Raising a lower bound one Pauli string at a time: one C–N σ bond and two lone pairs of dimethylformamide with its N–C3 bond stretched to 1.65 Å

Dimethylformamide (C₃H₇NO, SMILES CN(C)C=O, with its heavy atoms numbered from the left), with its N–C3 bond stretched from 1.44 to 1.65 Å. Its heavy atoms lie in the xy plane. Bond lengths in Å: N–C4 1.34. We keep 6 electrons in 4 localized RHF/6-31G orbitals, and freeze the other 34. Filled in the mean field: 1 = σ(N–C4), 2 = pz(N), 3 = p(O). Empty: 4 = σ*(N–C4).

With 3 up and 3 down electrons there are 16 determinants, which fit in 4 qubits. Qubits 1 and 2 say which orbital has no up electron, as 00, 10, 01 or 11 for orbitals 1 to 4, and qubits 3 and 4 say which has no down electron. In Pauli strings, with rounded coefficients in millihartree and without its constant or any very small terms, H is defined as the average of this sum and its image under the exchange of qubits 1 ↔ 3 and 2 ↔ 4:
−31 X1 + 757 Z1 + 72 X2 + 468 Z2 − 14 X1X2 + 31 X1Z2 + 14 Y1Y2 + 72 Z1X2 − 339 Z1Z2 + 23 X1X3 − 27 X1Z3 + 46 Z1Z3 − 12 X1X4 + 32 X1Z4 + 5 Z1X4 − 95 Z1Z4 + 8 X2X4 − 9 X2Z4 + 67 Z2Z4 − 6 X1X2X3 + 29 X1X2Z3 + 19 X1Z2X3 + 27 X1Z2Z3 + 2 Y1Y2X3 − 29 Y1Y2Z3 + 11 Z1X2X3 + 5 Z1X2Z3 + 35 Z1Z2X3 − 60 Z1Z2Z3 + 13 X1X2X4 − 47 X1X2Z4 − 11 X1Z2X4 − 32 X1Z2Z4 − 9 Y1Y2X4 + 47 Y1Y2Z4 − 11 Z1X2X4 − 9 Z1X2Z4 − 3 Z1Z2X4 + 87 Z1Z2Z4 + 41 X1X2X3X4 + 2 X1X2X3Z4 − 81 Y1Y2X3X4 + 9 X1X2Z3X4 − 4 X1X2Z3Z4 + 23 X1Z2X3Z4 − 6 Y1Y2X3Z4 + 12 X1Z2Z3X4 − 35 X1Z2Z3Z4 + 41 Y1Y2Y3Y4 − 13 Y1Y2Z3X4 + 4 Y1Y2Z3Z4 + 8 Z1X2Z3X4 − 3 Z1X2Z3Z4 + 77 Z1Z2Z3Z4

E₀ is the lowest eigenvalue of this H. Its energy is linear in the moments, the expectation values of Pauli strings. As H is real, we can take the state to be real, so that strings with an odd number of Y's have moment zero. We also average the state over the exchange, so that a string and its image have the same moment. Minimizing ⟨H⟩ over all values of the moments that meet a chosen set of necessary conditions is a semidefinite program, and gives a lower bound (the moment or sum-of-squares hierarchy, or bootstrap).

The conditions that we impose are:
- Box bounds: every moment is within ±1.
- The square O†O has ⟨O†O⟩ ≥ 0 for every real combination O of the operators in a chosen basis, so that their moment matrix ⟨A†B⟩ is positive semidefinite. The basis can hold 1 and any string, times i if it has an odd number of Y's. Products follow from X² = Y² = Z² = 1, XY = iZ, YZ = iX and ZX = iY. A moment enters the program when it first appears in H or in a condition, so a larger basis can bring new unknowns. So we test a candidate on the known part of its matrix, leaving out the operators whose products with it are new moments.

This H is small enough to diagonalize, so we do that first. To make a trial state, we take the main kets of the exact lowest state, and optimize and round their amplitudes. This trial state, which we don't normalize, gives an upper bound. Its kets give the qubits in order, with Z = 1 on 0 and Z = −1 on 1.
ψ = 200|1111⟩ − 13|0000⟩ − 3|1010⟩ − 2|0101⟩ + |0100⟩ + |0001⟩
Its energy is U ≈ −1507.298, and its correlation energy, counted from its first ket, is 11.3. By the gap we mean U minus the lower bound, and by a gain or loss a rise or fall of the lower bound. We also use E₀ to judge our progress and decide when to stop.

We start with these operators in the basis:
Basis: 1, X1, Z1, X2, Z2, X3, Z3, X4, Z4
The bound is then −2446.

At each step we look for single operators or small groups that would rule out the current minimizer, and shortlist them, mainly by cheap estimates that use ψ. We try each candidate by solving again, and keep the one that raises the bound most per operator. Those that we show or work through are picked afterwards: the winner, and a sample that favours large gains and violations. Choices are made before rounding, and ties or very near ties are broken arbitrarily. Gains, losses and computed bounds follow from the rounded gaps, so a very small gain or loss shows as zero. Moments, matrix entries, weights and other diagnostics are each rounded from unrounded values, so they can disagree in the last digits, or show as zero when small. Numbers are computed in floating point unless they are called proved. Proved bounds are rounded outwards, and the windows between them come from the printed numbers, as do percentages. By the minimizer we mean the optimal moments, taken near their analytic centre if they aren't unique.

In tables, O combines the new operators, and perhaps some already in the basis, so that its square has a negative average at the minimizer.

Steps 1 and 2, showing only what we keep:
step | gap | add | O | ⟨O†O⟩ | in ψ | gain
1 | 939 | Z1Z2Z3 | Z3 − Z4 − Z1Z2Z3 | −3.0 | 1.0 | 279
2 | 660 | iY1Y2Y3X4 | Z3 − iY1Y2Y3X4 − 0.6 X3 + 0.6 | −1.7 | 1.3 | 155

The dual solution is a certificate: it writes ⟨H⟩ as the bound plus nonnegative terms, such as weighted squares. A term's slack is its value in ψ, so the slacks add up to the gap and show where the bound, or ψ, falls short. In a tight certificate, an operator's square can therefore have a large weight only if the operator nearly annihilates ψ. A certificate's split into squares isn't unique, so squares that we quote in different places can come from different splits.

Step 3. The gap is 505. We try 50 candidates, and show 10.
The off-diagonal moments that lower the minimizer's energy most, relative to ψ, are ⟨X1X2Z4⟩ = 1 (0.00 in ψ; coefficient −47 in ⟨H⟩, counting every term with this moment), ⟨Y1Y2Z4⟩ = −1 (0.00 in ψ; coefficient 47 in ⟨H⟩) and ⟨Z1Z2X3⟩ = −1 (0.00 in ψ; coefficient 35 in ⟨H⟩).
add | O | ⟨O†O⟩ | in ψ | gain
Z2X4 | X1 + X3 − Z2X4 | −3.0 | 3.0 | 56
iX1Y2Z3, iY1X2Z4 | iX1Y2Z3 − iY1X2Z4 + 0.8 Z2 + 0.8 iY1Y2Y3X4 | −5.1 | 1.4 | 181
iX1Y2Z3, iY1X2Z4, Z2Z3Z4 | Z2 + iX1Y2Z3 − iY1X2Z4 − Z2Z3Z4 | −7.9 | <0.01 | 218
iY1Z3Z4 | Z1 − Z1Z2Z3 + iY1Z3Z4 | −3.0 | 1.0 | 68
Z1X3Z4 | Z1X3Z4 + 0.8 X2 − 0.8 X3 | −1.4 | 0.68 | 88
X1X2Z3X4 | Z3 + X1X2Z3X4 + 1 | −3.0 | 1.0 | 76
X1X2Z3Z4 | Z3 − Z4 − X1X2Z3Z4 | −3.0 | 1.0 | 132
X1Z2Z3X4 | Z2 + X1Z2Z3X4 + 1 | −3.0 | 1.0 | 49
X1Z2Z3Z4 | Z3 − Z4 − X1Z2Z3Z4 | −3.0 | 1.0 | 145
Z1Z2X3Z4 | Z1 − Z2 − Z1Z2X3Z4 | −3.0 | 1.0 | 153
We keep Z1Z2X3Z4. To see why Z1Z2X3Z4 and X3 go together, note that Z1Z2X3Z4|1111⟩ = −X3|1111⟩. So this ket of ψ is annihilated by Z1Z2X3Z4 + X3. Its square averages to 0.017 in ψ, against 1.0 for Z1Z2X3Z4 alone. The new certificate has Z1Z2X3Z4 in the square of X3 + 0.99 Z1Z2X3Z4 − 0.45 Z3 − 0.4 + …, with weight 44, and its cross terms with Z1Z2X3Z4 supply all of the coefficient −35 of ⟨X1Z2Z3Z4⟩ in ⟨H⟩.

Step 4. The gap is 352. We try 50 candidates, and show 8.
Terms with most slack, taking at most one from each block: 47(1 − ⟨X1X2Z4⟩) has 47; 47(1 + ⟨Y1Y2Z4⟩) has 47.
(a) The minimizer has ⟨X1X2Z3⟩ = −1 (0.00 in ψ; coefficient 29 in ⟨H⟩), ⟨X1X2Z4⟩ = 1 (0.00 in ψ; coefficient −47 in ⟨H⟩) and ⟨Z1Z2⟩ = 0.99. For O = Z3 − Z1Z2Z3 − iZ2Y3X4,
⟨O†O⟩ = 3 − 2⟨Z1Z2⟩ − 2⟨X1X2Z4⟩ + 2⟨X1X2Z3⟩ = 3.00 − 1.98 − 2.00 − 2.00 = −2.98, against 1.0 in ψ.
Adding iZ2Y3X4 would bring in the new moment ⟨Y1X2Y4⟩, and constrain ⟨X1X2Z4⟩, ⟨Y1Y2Z4⟩, ⟨X1X2Z3⟩ and ⟨Z1X2Z4⟩, whose box-bound terms have slack 47 + 47 + 29 + 9 = 132. It gains 125.
(b) The minimizer has ⟨Z1X2X3⟩ = −1 (0.00 in ψ; coefficient 11 in ⟨H⟩) and ⟨X2X4⟩ = −0.98 (−0.03 in ψ; coefficient 8 in ⟨H⟩). For O = X2 + X4 + X1X2Z3X4,
⟨O†O⟩ = 3 + 2⟨X2X4⟩ + 2⟨Z1X2X3⟩ + 2⟨X1X2Z3⟩ = 3.00 − 1.96 − 2.00 − 2.00 = −2.96, against 2.9 in ψ.
Adding X1X2Z3X4 would constrain ⟨X1X2Z3⟩, ⟨X1X2X4⟩, ⟨Z1X2X3⟩, ⟨Z1X2X4⟩ and 2 more, whose box-bound terms have slack 29 + 13 + 11 + 11 + 18 = 82. It gains 60.
Gains from other candidates: X1X2 → 112; Y1Y2 → 120; X1X4 → 32; X3Z4 and Z2Z3X4 → 135; Z3X4 → 36; iZ2Y3Z4 → 35.
We keep iZ2Y3X4. The new certificate has iZ2Y3X4 in the square of Z3 + Z4 − 0.27 iZ2Y3X4 + 1.67 + …, with weight 86, and its cross terms with iZ2Y3X4 supply all of the coefficient −47 of ⟨X1X2Z4⟩ in ⟨H⟩.

Step 5. The gap is 227.4. We try 52 candidates, and show 11.
(a) The minimizer has ⟨Z1X2Z3⟩ = −1 (0.00 in ψ; coefficient 5 in ⟨H⟩) and ⟨X2X4⟩ = −0.97 (−0.03 in ψ; coefficient 8 in ⟨H⟩). For O = X2 + X4 + Z1X2Z3X4,
⟨O†O⟩ = 3 + 2⟨X2X4⟩ + 4⟨Z1X2Z3⟩ = 3.00 − 1.94 − 4.00 = −2.94, against 2.9 in ψ.
Adding Z1X2Z3X4 would constrain ⟨X1Z2X3⟩, ⟨Z1X2X4⟩, ⟨Z1X2Z3X4⟩ and ⟨Z1X2Z3⟩, whose box-bound terms have slack 19 + 11 + 8 + 5 = 43. It gains 27.0.
(b) The minimizer has ⟨Y1Y2Z3⟩ = 1 (0.00 in ψ; coefficient −29 in ⟨H⟩), ⟨Z2⟩ = −0.98, ⟨Y1Y2Z4⟩ = −0.17 and ⟨Z1Z2Z4⟩ = −0.95. For O = Z1Y3Y4 − 0.7 Z4 + 0.6 iZ2Y3X4 − 1,
⟨O†O⟩ = 2.85 + 1.2⟨Z1Z2Z4⟩ − 2⟨Y1Y2Z3⟩ + 0.84⟨Y1Y2Z4⟩ + 1.4⟨Z2⟩ = 2.85 − 1.14 − 2.00 − 0.14 − 1.37 = −1.80, against 0.27 in ψ.
Adding Z1Y3Y4 would constrain ⟨Y1Y2Z3⟩, ⟨Y1Y2⟩ and ⟨Y1Y2Z3Z4⟩, whose box-bound terms have slack 29 + 14 + 4 = 47. It gains 51.5.
Gains from other candidates: iY2, X1X2X3Z4 and X1X2Z3X4 → 141.1; X2X3 → 33.1; X3Z4 → 29.5; Y3Y4 → 56.9; Z3X4 → 28.3; X1Z2X3 → 55.1; Y1Y2Z4 and iZ1Z2X3Y4 → 33.5; X2Z3X4, X1Z2X3Z4 and Z1X2X3Z4 → 121.2; X2Z3X4 and Z1X2X3Z4 → 68.7.
We keep Y3Y4. Note that Y3Y4|1111⟩ = iZ2Y3X4|1111⟩. So this ket of ψ is annihilated by Y3Y4 − iZ2Y3X4. Its square averages to less than 0.001 in ψ, against 1.0 for Y3Y4 alone. The new certificate has Y3Y4 in the square of Z3 − 0.98 Z1Z2Z3 + 0.92 Y3Y4 − 0.77 iZ2Y3X4 − 0.73 Z1 + …, with weight 22, and its cross terms with Y3Y4 supply all of the coefficient −29 of ⟨Y1Y2Z3⟩ in ⟨H⟩.

Step 6. The gap is 170.5. We try 50 candidates, and show 12.
Terms with most slack: 23(1 + ⟨X1Z2X3Z4⟩) has 23; 19(1 + ⟨X1Z2X3⟩) has 19.
(a) The minimizer has ⟨X1X2X3⟩ = 1 (0.01 in ψ; coefficient −6 in ⟨H⟩), ⟨X1X2Z3Z4⟩ = 1 (0.00 in ψ; coefficient −4 in ⟨H⟩), ⟨X2X4⟩ = −0.71 and ⟨Y1Y2X4⟩ = 0.61. For O = X1X2X3X4 − 0.9 X2 − 0.7 X4 + 0.7 Y3Y4,
⟨O†O⟩ = 2.79 − 3.2⟨X1X2X3⟩ − 1.4⟨X1X2Z3Z4⟩ + 1.26⟨X2X4⟩ − 1.26⟨Y1Y2X4⟩ = 2.79 − 3.20 − 1.40 − 0.89 − 0.77 = −3.47, against 2.7 in ψ.
Adding X1X2X3X4 would constrain ⟨X1X2X4⟩, ⟨X1X2X3⟩ and ⟨X1X2Z3Z4⟩, whose box-bound terms have slack 13 + 6 + 4 = 23. It gains 28.3.
(b) The minimizer has ⟨X1Z2X3⟩ = −1 (0.02 in ψ; coefficient 19 in ⟨H⟩), ⟨X1Z2X3Z4⟩ = −1 (−0.02 in ψ; coefficient 23 in ⟨H⟩) and ⟨Z2⟩ = −0.99. For O = Z4 + X1Z2X3 + 1,
⟨O†O⟩ = 3 + 2⟨X1Z2X3Z4⟩ + 2⟨Z2⟩ + 2⟨X1Z2X3⟩ = 3.00 − 2.00 − 1.98 − 2.00 = −2.98, against 1.0 in ψ.
Adding X1Z2X3 would bring in the new moment ⟨Y1Y3⟩, and constrain ⟨X1Z2X3Z4⟩, ⟨X1Z2X3⟩, ⟨Z1X2X3⟩, ⟨Z1X2Z3X4⟩ and ⟨X1X2X3Z4⟩, whose box-bound terms have slack 23 + 19 + 11 + 8 + 2 = 63. It gains 58.2.
Gains from other candidates: Y1Y2 → 3.4; Z2X4 → 22.1; Z3X4 → 26.9; X1X3Z4 → 54.8; X1X3Z4, X2Z3X4 and iZ1Y2X3Z4 → 107.5; X2X3X4 → 25.0; Z2Y3Y4 → 17.4; X1Z2X3Z4 → 52.0; Z1X2Z3X4 → 40.0; iZ1Z2X3Y4 → 8.2.
We keep X1Z2X3.

Step 7. The gap is 112.3. We try 50 candidates, and show 10.
Terms with most slack: the square of Z1 − 0.94 Z2 + 0.66 Z1Z2Z3 + 0.97 + … with weight 32 has 14; 13(1 + ⟨X1X2X4⟩) has 13; 12(1 + ⟨X1Z2Z3X4⟩) has 12.
Off the diagonal, the energy is lowered most by ⟨X1X2X4⟩ = −1 (0.00 in ψ; coefficient 13 in ⟨H⟩), ⟨X1Z2Z3X4⟩ = −1 (0.00 in ψ; coefficient 12 in ⟨H⟩) and ⟨X1Z2X4⟩ = 1 (0.00 in ψ; coefficient −11 in ⟨H⟩).
add | O | ⟨O†O⟩ | in ψ | gain
iY2 | iY2 − 0.6 X1Z2X3 + 0.6 Z1Z2Z3 + 0.6 Z1Z2X3Z4 | −1.6 | 2.1 | 36.8
Z1Z3 | Z1Z3 + 0.9 X2 + 0.7 X4 − 0.7 iZ2Y3X4 | −3.5 | 2.8 | 17.3
X1X4 | X1X4 + 0.6 X2 − 0.6 Z2 − 0.6 X3 | −1.5 | 2.1 | 22.6
Z2X4 | Z1 − Z2X4 − Z1Z2Z3 | −3.0 | 1.0 | 27.0
X3X4 | X3X4 − 0.6 X1 + 0.6 X2 − 0.6 X1Z2X3 | −1.5 | 2.1 | 19.3
iX3Y4 | iX3Y4 − 0.7 Z1Z2Z3 + 0.6 iY1Y2Y3X4 + 0.5 iZ2Y3X4 | −1.8 | 1.0 | 9.6
iY3X4 | iY3X4 − 0.6 X1Z2X3 − 0.6 Z1Z2Z3 + 0.6 iZ2Y3X4 | −1.5 | 0.88 | 20.4
X1X2X3X4 | X1X2X3X4 − 0.9 X2 − 0.7 X4 + 0.7 Y3Y4 | −3.5 | 2.7 | 33.3
Z1X2Z3X4 | Z1X2Z3X4 + 0.9 X2 + 0.9 X4 | −2.3 | 2.6 | 30.7
iZ1Z2X3Y4 | iZ1Z2X3Y4 − 0.6 Z3 + 0.6 iY1Y2Y3X4 + 0.5 iZ2Y3X4 | −1.5 | 0.89 | 8.2
We keep iY2. Note that iY2|1111⟩ = X2|1111⟩. So this ket of ψ is annihilated by iY2 − X2. Its square averages to 0.018 in ψ, against 1.0 for iY2 alone. The new certificate has iY2 in the square of iY2 − X2 + 0.49 Z2 + 0.08 Z1Z2X3Z4 + …, with weight 71, and its cross terms with iY2 supply all of the coefficient 12 of ⟨X1Z2Z3X4⟩ in ⟨H⟩.

Step 8. The gap is 75.5. We try 50 candidates, and show 10.
Terms with most slack: 13(1 + ⟨X1X2X4⟩) has 13; 11(1 − ⟨X1Z2X4⟩) has 11; 11(1 − ⟨Z1X2X4⟩) has 11.
Off the diagonal, the energy is lowered most by ⟨X1X2X4⟩ = −1 (0.00 in ψ; coefficient 13 in ⟨H⟩), ⟨X1Z2X4⟩ = 1 (0.00 in ψ; coefficient −11 in ⟨H⟩), ⟨Z1X2X4⟩ = 1 (0.03 in ψ; coefficient −11 in ⟨H⟩) and ⟨X1X2Z3X4⟩ = −1 (0.00 in ψ; coefficient 9 in ⟨H⟩).
add | O | ⟨O†O⟩ | in ψ | gain
Z2X4 | Z2X4 − 0.6 X1 − 0.6 Z1 + 0.6 X4 | −1.5 | 0.89 | 13.6
iX3Y4 | iX3Y4 − 0.7 Z1Z2Z3 + 0.6 iZ2Y3X4 + 0.6 iY1Y2Y3X4 | −1.8 | 0.91 | 7.7
Z3X4 | Z3X4 − 0.6 X2 − 0.6 Z1Z2Z3 + 0.6 Z1Z2X3Z4 | −1.5 | 2.0 | 16.9
X1X2X4 | Z3 + X1X2X4 + 1 | −3.0 | 1.0 | 35.0
Z1Z2X4 | Z1Z2X4 − 0.6 iY2 − 0.6 X4 − 0.6 | −1.5 | 0.84 | 17.0
X1X2X3X4 | X1X2X3X4 + 0.6 X1 + 0.6 X3 + 0.6 Y3Y4 | −1.7 | 2.1 | 25.2
iY1Y2X3Y4 | iY1Y2X3Y4 + 0.6 X4 − 0.6 iY1Y2Y3X4 − 0.6 Z1Z2X3Z4 | −1.5 | 0.87 | 23.6
Y1Y2Z3X4 | Y3Y4 − Y1Y2Z3X4 + 0.6 Z1Z2Z3 − 0.6 iZ2Y3X4 | −1.7 | 1.5 | 19.5
Z1X2X3X4 | Z1 + Z1X2X3X4 + 1 | −3.0 | 1.0 | 26.2
Z1X2Z3X4 | Z1 − 0.7 Z2 − 0.7 Z1X2Z3X4 | −0.80 | 0.54 | 14.2
We keep X1X2X4.

Step 9. The gap is 40.5. We try 50 candidates, and show 7.
(a) The minimizer has ⟨X1X2Z3Z4⟩ = 1 (0.00 in ψ; coefficient −4 in ⟨H⟩), ⟨Z1⟩ = −0.98 and ⟨X1X2Z4⟩ = 0.03. For O = iZ1Z2Y3X4 − 0.7 Z3 + 0.7 iZ2Y3X4,
⟨O†O⟩ = 1.98 − 1.4⟨X1X2Z3Z4⟩ + 1.4⟨Z1⟩ − 0.98⟨X1X2Z4⟩ = 1.98 − 1.40 − 1.37 − 0.03 = −0.82, against 0.59 in ψ.
Adding iZ1Z2Y3X4 would constrain ⟨X1X2Z3Z4⟩ and ⟨Y1Y2Z3Z4⟩, whose box-bound terms have slack 4.0 + 4.0 = 8.0. It gains 8.6.
(b) The minimizer has ⟨Z1Z2X4⟩ = 1 (0.00 in ψ; coefficient −3 in ⟨H⟩), ⟨Y1Y2Z3Z4⟩ = −1 (0.00 in ψ; coefficient 4 in ⟨H⟩) and ⟨Z1X2X4⟩ = 1 (0.03 in ψ; coefficient −11 in ⟨H⟩). For O = Z3X4 − 0.6 X2 − 0.6 Z1Z2Z3 + 0.6 Z1Z2X3Z4,
⟨O†O⟩ = 2.08 − 1.2⟨Z1X2X4⟩ − 1.2⟨Z1Z2X4⟩ + 1.2⟨Y1Y2Z3Z4⟩ = 2.08 − 1.20 − 1.20 − 1.20 = −1.52, against 2.0 in ψ.
Adding Z3X4 would constrain ⟨Z1X2X4⟩, ⟨Y1Y2Z3Z4⟩ and ⟨Z1Z2X4⟩, whose box-bound terms have slack 10.7 + 4.0 + 3.0 = 17.7. It gains 17.1.
Gains from other candidates: Z1X2X4 → 16.7; Z1X2Z4 → 6.0; Z1Z2X4 → 17.1; iX1Y2Y3Y4 → 10.2; iZ1Z2X3Y4 → 13.0.
We keep Z3X4. Note that Z3X4|1111⟩ = −X4|1111⟩. So this ket of ψ is annihilated by Z3X4 + X4. Its square averages to 0.017 in ψ, against 1.0 for Z3X4 alone. The new certificate has Z3X4 in the square of iY2 − 0.99 X2 + 0.81 Z3 + 0.64 Z3X4 + 0.52 X4 + …, with weight 8.7, and its cross terms with Z3X4 supply all of the coefficient −11 of ⟨Z1X2X4⟩ in ⟨H⟩.

Step 10. The gap is 23.38. We try 50 candidates, and show 11.
(a) The minimizer has ⟨Y1Y2X3Z4⟩ = 1 (0.01 in ψ; coefficient −6 in ⟨H⟩) and ⟨Z1X2Z3X4⟩ = −0.84 (−0.03 in ψ; coefficient 8 in ⟨H⟩). For O = iZ3Y4 − 0.9 X1Z2X3 + 0.9 iY1Y2Y3X4,
⟨O†O⟩ = 2.62 − 3.6⟨Y1Y2X3Z4⟩ + 1.62⟨Z1X2Z3X4⟩ = 2.62 − 3.60 − 1.36 = −2.34, against 2.5 in ψ.
Adding iZ3Y4 would bring in the new moment ⟨Z1Y2Y4⟩, and constrain ⟨Y1Y2X3Z4⟩ and ⟨X1X2Z3Z4⟩, whose box-bound terms have slack 5.9 + 4.0 = 9.9. It gains 9.78.
(b) The minimizer has ⟨Z1⟩ = −0.98. For O = Z3X4 + 0.7 X4 − 0.7 Y1Y2Y3Y4,
⟨O†O⟩ = 1.98 + 1.4⟨Z1⟩ − 1.4⟨Y1Y2X3Z4⟩ = 1.98 − 1.37 − 1.40 = −0.79, against 0.58 in ψ.
Adding Y1Y2Y3Y4 would constrain ⟨Y1Y2X3Z4⟩, whose box-bound term has slack 5.9. It gains 12.67.
Gains from other candidates: X1Z2 → 5.65; iY3X4 → 5.06; iZ1Z2Y3 → 3.84; X1X2X3X4 → 10.61; X1Y2X3Y4 → 10.40; iX1Y2Y3Y4 → 11.55; X1Z2X3Z4 → 10.34; iY1Y2X3Y4 → 10.19; iZ1Z2X3Y4 → 9.54.
We keep Y1Y2Y3Y4. Note that Y1Y2Y3Y4|1111⟩ = −iY1Y2Y3X4|1111⟩. So this ket of ψ is annihilated by Y1Y2Y3Y4 + iY1Y2Y3X4. Its square averages to 0.018 in ψ, against 1.0 for Y1Y2Y3Y4 alone. The new certificate has Y1Y2Y3Y4 in the square of iY1Y2Y3X4 − 0.99 Z4 + 0.91 Y1Y2Y3Y4 − 0.77 Z1Z2Z3 + …, with weight 26.

Step 11. The gap is 10.71. We try 50 candidates, and show 13.
Terms with most slack: 4.0(1 − ⟨X1X2Z3Z4⟩) has 4.0; the square of X2 − iY2 + 0.57 Z2 + 1.41 + … with weight 56 has 3.1.
(a) The minimizer has ⟨X1X2Z3Z4⟩ = 1 (0.00 in ψ; coefficient −4 in ⟨H⟩), ⟨Z1Z2Z3⟩ = −0.98, ⟨Y1Y2Z4⟩ = −0.03 and ⟨Y1Y2Y3Y4⟩ = −0.15. For O = iZ1Z2X3Y4 − 0.6 Z4 + 0.6 Y3Y4 + 0.6 iY1Y2Y3X4,
⟨O†O⟩ = 2.08 − 2.4⟨X1X2Z3Z4⟩ + 1.2⟨Z1Z2Z3⟩ + 0.72⟨Y1Y2Y3Y4⟩ + 0.72⟨Y1Y2Z4⟩ = 2.08 − 2.40 − 1.18 − 0.11 − 0.02 = −1.63, against 0.80 in ψ.
Adding iZ1Z2X3Y4 would bring in the new moments ⟨Y1Y4⟩, ⟨X1Y2Y3Z4⟩ and ⟨X1Y2Z3Y4⟩. It gains 4.60.
(b) The minimizer has ⟨Z1⟩ = −0.99 and ⟨X1X2Z4⟩ = 0.04. For O = Z3X4 + 0.7 X4 + 0.7 iX1X2Y4,
⟨O†O⟩ = 1.98 + 1.4⟨Z1⟩ − 1.4⟨X1X2Z3Z4⟩ − 0.98⟨X1X2Z4⟩ = 1.98 − 1.39 − 1.40 − 0.04 = −0.85, against 0.59 in ψ.
Adding iX1X2Y4 would bring in the new moments ⟨X1Y2Y4⟩ and ⟨X1Y2Y3Z4⟩. It gains 6.05.
Gains from other candidates: iY1Z2 → 2.25; iY1Z2Z3 → 1.50; Y1Y2Z4 and iX1Y2Z3Z4 → 4.57; Z1Z2X4 → 4.24; Z2X3X4 → 5.10; iX1X2Z3Y4 → 5.18; iX1Y2Z3Z4 → 3.92; iX1Z2Y3Z4 → 2.28; X1Z2Z3Z4 → 4.89; Z1Z2X3X4 → 5.01; iZ1Z2Y3X4 → 5.03.
We keep iX1X2Y4. The new certificate has iX1X2Y4 in the square of iX1X2Y4 − 0.99 X1X2X4 − 0.31 Z3 + 0.18 Z1Z2X3Z4 + …, with weight 47.

If a square averages to −v at the minimizer, forcing it up to zero should raise the bound by about kv²/2, where k is its stiffness. A new operator often gains more than that, since it allows other squares too. One extra solve gives the stiffness of every square: 1/k = gᵀ(∇²Φ)⁻¹g, where g is the gradient of that average with respect to the independent moments, and Φ = −μ Σ log det is the interior-point solver's barrier, summed over the blocks and scalar inequalities, at the central path's point with μ = gap/200. These estimates can be a poor guide, so we leave them out at steps where box bounds account for much of the gap, and out of a step's table, or its set of worked examples, if that has an estimate far above the gap.

Step 12. The gap is 4.66. We try 51 candidates, and show 12.
Terms with most slack: the square of Z2 + 0.95 Z4 − 0.65 iY2 + 1.98 + … with weight 40 has 2.1.
The minimizer has ⟨X1X2X3⟩ = 0.13 (0.01 in ψ; coefficient −6 in ⟨H⟩), ⟨Z2⟩ = −0.98, ⟨Z1Z2⟩ = 0.99 and ⟨X1Y2Y3Z4⟩ = 0.02. For O = X1Z2X3 + 0.9 X2 − 0.9 iY2 + 0.9 iX1Z2Y3Z4,
⟨O†O⟩ = 3.43 − 1.8⟨X1X2X3⟩ − 1.8⟨Z1Z2⟩ + 1.62⟨Z2⟩ + 1.62⟨X1Y2Y3Z4⟩ = 3.430 − 0.234 − 1.782 − 1.588 + 0.032 = −0.142, against 0.024 in ψ.
Adding iX1Z2Y3Z4 would bring in the new moment ⟨Y1Z2Y3Z4⟩, and give the enlarged matrix the lowest eigenvalue −0.081, whose eigenvector's square has stiffness 210, which suggests a gain of 0.69. It gains 2.25.
Gains from other candidates: iY1 → 1.23; iX1Y3 → 2.13; X1Z3 → 1.12; iY1Z3 → 1.60; Z1X3 → 2.01; X1Z4 → 1.45; Y1Z2Y3, iZ1Y2Z3 and iX1Y2X3X4 → 1.60; iY1Z2Z3 → 1.00; X1Z3Z4 → 1.20; iX1Y2Z3X4 → 1.14; Z1Z2X3X4 → 0.88.
We keep iX1Z2Y3Z4. The new certificate has iX1Z2Y3Z4 in the square of X1Z2X3 + iX1Z2Y3Z4 + 0.26 Z2 + 0.39 + …, with weight 41.

Step 13. The gap is 2.413. We try 51 candidates, and show 9.
Terms with most slack: the square of Z1 − 0.52 X3 − 0.49 X1X2X4 + 0.72 + … with weight 57 has 0.7.
The minimizer has ⟨Z1Z2Z3Z4⟩ = 0.964 (1.00 in ψ), ⟨Z1⟩ = −0.990, ⟨Z1Z2Z4⟩ = −0.990 and ⟨Y1Y2X3X4⟩ = 0.13. For O = Z3 + 0.5 Z1Z2Z3Z4 − 0.1 iY1Y2Y3X4 + 0.5,
⟨O†O⟩ = 1.51 + ⟨Z1Z2Z4⟩ − 0.2⟨Y1Y2X3X4⟩ + ⟨Z1⟩ + 0.5⟨Z1Z2Z3Z4⟩ = 1.5100 − 0.9900 − 0.0260 − 0.9900 + 0.4820 = −0.0140, against 0.0013 in ψ.
Adding Z1Z2Z3Z4 would bring in the new moment ⟨Y1Z2Y3⟩, and give eigenvalue −0.037 and stiffness 1800, so we expect 1.2. It gains 1.779.
Gains from other candidates: iY4 → 0.883; Z1Z4 → 1.727; iZ2Y3 → 0.510; Y1Y2X3 → 0.865; iZ1Z2Y3 → 0.466; X1X2X3Z4 → 0.903; X1Z2Y3Y4 → 0.946; iZ1Z2X3Y4 → 0.595.
We keep Z1Z2Z3Z4.

Step 14. The gap is 0.634. We try 51 candidates, and show 6.
Terms with most slack: the square of Z1Z2Z3Z4 + 0.91 Z4 + 0.71 Z2 + 0.64 + … with weight 51 has 0.25.
add | lowest eigenvector of the enlarged matrix | eigenvalue −v | eigenvector's square in ψ | k | kv²/2 | gain
iZ1Y2 | 0.6 iZ1Y2 − 0.4 Y1Y2Y3Y4 − 0.4 iY1Y2Y3X4 + 0.3 X2 + … | −0.032 | 0.0013 | 75 | 0.038 | 0.221
X1X3 | 0.4 Z4 + 0.4 Z1Z2Z3Z4 − 0.4 X1X3 + 0.3 Z1Z2Z3 + … | −0.0035 | 0.00033 | 35000 | 0.21 | 0.305
iY2Z3 | 0.6 iY2Z3 − 0.5 iY1Y2Y3X4 − 0.5 Y1Y2Y3Y4 + 0.4 X2 + … | −0.021 | 0.0009 | 150 | 0.033 | 0.219
Z2Z4, iX1Y2X3Z4, iY1Y2Y3Z4 | 0.5 iX1Y2X3Z4 + 0.5 iY1Y2Y3Z4 − 0.4 Z1Z2Z3 + 0.4 Z2 + … | −0.056 | 0.0001 | 24 | 0.038 | 0.434
iZ1Y2Z4 | 0.6 iZ1Y2Z4 + 0.4 iY1Y2Y3X4 + 0.4 Y1Y2Y3Y4 − 0.4 iY2 + … | −0.032 | 0.0012 | 75 | 0.038 | 0.166
X1Y3Y4 | 0.5 X2 − 0.5 iY2 − 0.4 Z3 − 0.09 X1Y3Y4 + … | −0.0052 | 0.0015 | 12000 | 0.16 | 0.276
We keep X1X3.

Step 15. The gap is 0.329. We try 51 candidates, and show 6.
Terms with most slack: the square of Z1Z2Z3Z4 + 0.97 Z1 + 0.65 Z4 + 1.02 + … with weight 38 has 0.18.
add | eigenvector | −v | in ψ | k | kv²/2 | gain
X1Y2Y3 | 0.5 X4 + 0.5 Z3X4 − 0.3 Z1 − 0.09 X1Y2Y3 + … | −0.0043 | 0.0017 | 20000 | 0.18 | 0.225
iZ1Y2Z3 | 0.6 iZ1Y2Z3 + 0.4 X1Z2X3 − 0.4 iY2 + 0.3 iY1Y2Y3X4 + … | −0.029 | 0.0014 | 73 | 0.031 | 0.041
X1Y3Y4 | 0.5 X2 − 0.5 iY2 + 0.3 X4 − 0.09 X1Y3Y4 + … | −0.0055 | 0.0019 | 6800 | 0.10 | 0.259
Y1X3Y4 | 0.5 X2 − 0.5 iY2 + 0.3 X4 − 0.09 Y1X3Y4 + … | −0.0054 | 0.0019 | 6700 | 0.10 | 0.250
iY1Y2Y3Z4 | 0.5 X4 + 0.5 Z3X4 − 0.4 Z1 + 0.09 iY1Y2Y3Z4 + … | −0.0050 | 0.0017 | 6300 | 0.079 | 0.211
iY1Z2X3X4 | 0.5 X2 − 0.5 iY2 + 0.3 X4 − 0.09 iY1Z2X3X4 + … | −0.0053 | 0.0020 | 5800 | 0.081 | 0.170
We keep X1Y3Y4.

With 15 operators added, the bound is −1507.368 and the gap is 0.070. We stop here, because little is left to gain in this way.

Putting every allowed operator into the basis would leave a gap of 0.026.

To see which of the first 14 choices still matter, we take each out of the final basis in turn:
operators | gain when added | loss if removed now
Z1Z2Z3 | 279 | 13.83
iY1Y2Y3X4 | 155 | 9.47
Z1Z2X3Z4 | 153 | 74.1
iZ2Y3X4 | 125 | 10.27
Y3Y4 | 56.9 | 52.1
X1Z2X3 | 58.2 | 11.49
iY2 | 36.8 | 1.144
X1X2X4 | 35.0 | 1.605
Z3X4 | 17.1 | 7.41
Y1Y2Y3Y4 | 12.67 | 1.487
iX1X2Y4 | 6.05 | 1.382
iX1Z2Y3Z4 | 2.25 | 0.660
Z1Z2Z3Z4 | 1.779 | 0.639
X1X3 | 0.305 | 0.288

The sum-of-squares certificate for the conditions that we chose, rounded to rational numbers and verified in exact arithmetic, proves E₀ ≥ −1507.369. These are some of its main squares:
weight | operator | slack
303 | Z3 − 0.3 Z1Z2Z3 + 0.25 Z1 + 0.8 + … | 0.014
115 | Z1Z2Z3 − 0.52 Z2 + 0.31 Z1Z2Z3Z4 − 0.23 iY1Y2Y3X4 + … | 0.008
90 | Z1 + 0.31 Z1Z2Z3Z4 + 0.23 iX1Z2Y3Z4 + 0.76 + … | 0.003
64 | Z4 + 0.69 Z1Z2Z3Z4 + 0.61 iX1Z2Y3Z4 + 0.92 + … | 0.007
59 | iX1X2Y4 − 0.95 X1X2X4 + 0.42 Z1Z2X3Z4 + 0.29 X3 + … | 0.030
42 | X2 − 0.99 iY2 + 0.2 Z2 + 0.21 + … | 0.003

With the trial state, we have proved −1507.369 ≤ E₀ ≤ −1507.298, a window of 0.071, or 0.63% of ψ's correlation energy. Our earlier diagonalization gave E₀ ≈ −1507.324, so the lower bound is off by 0.045 and the upper by 0.026.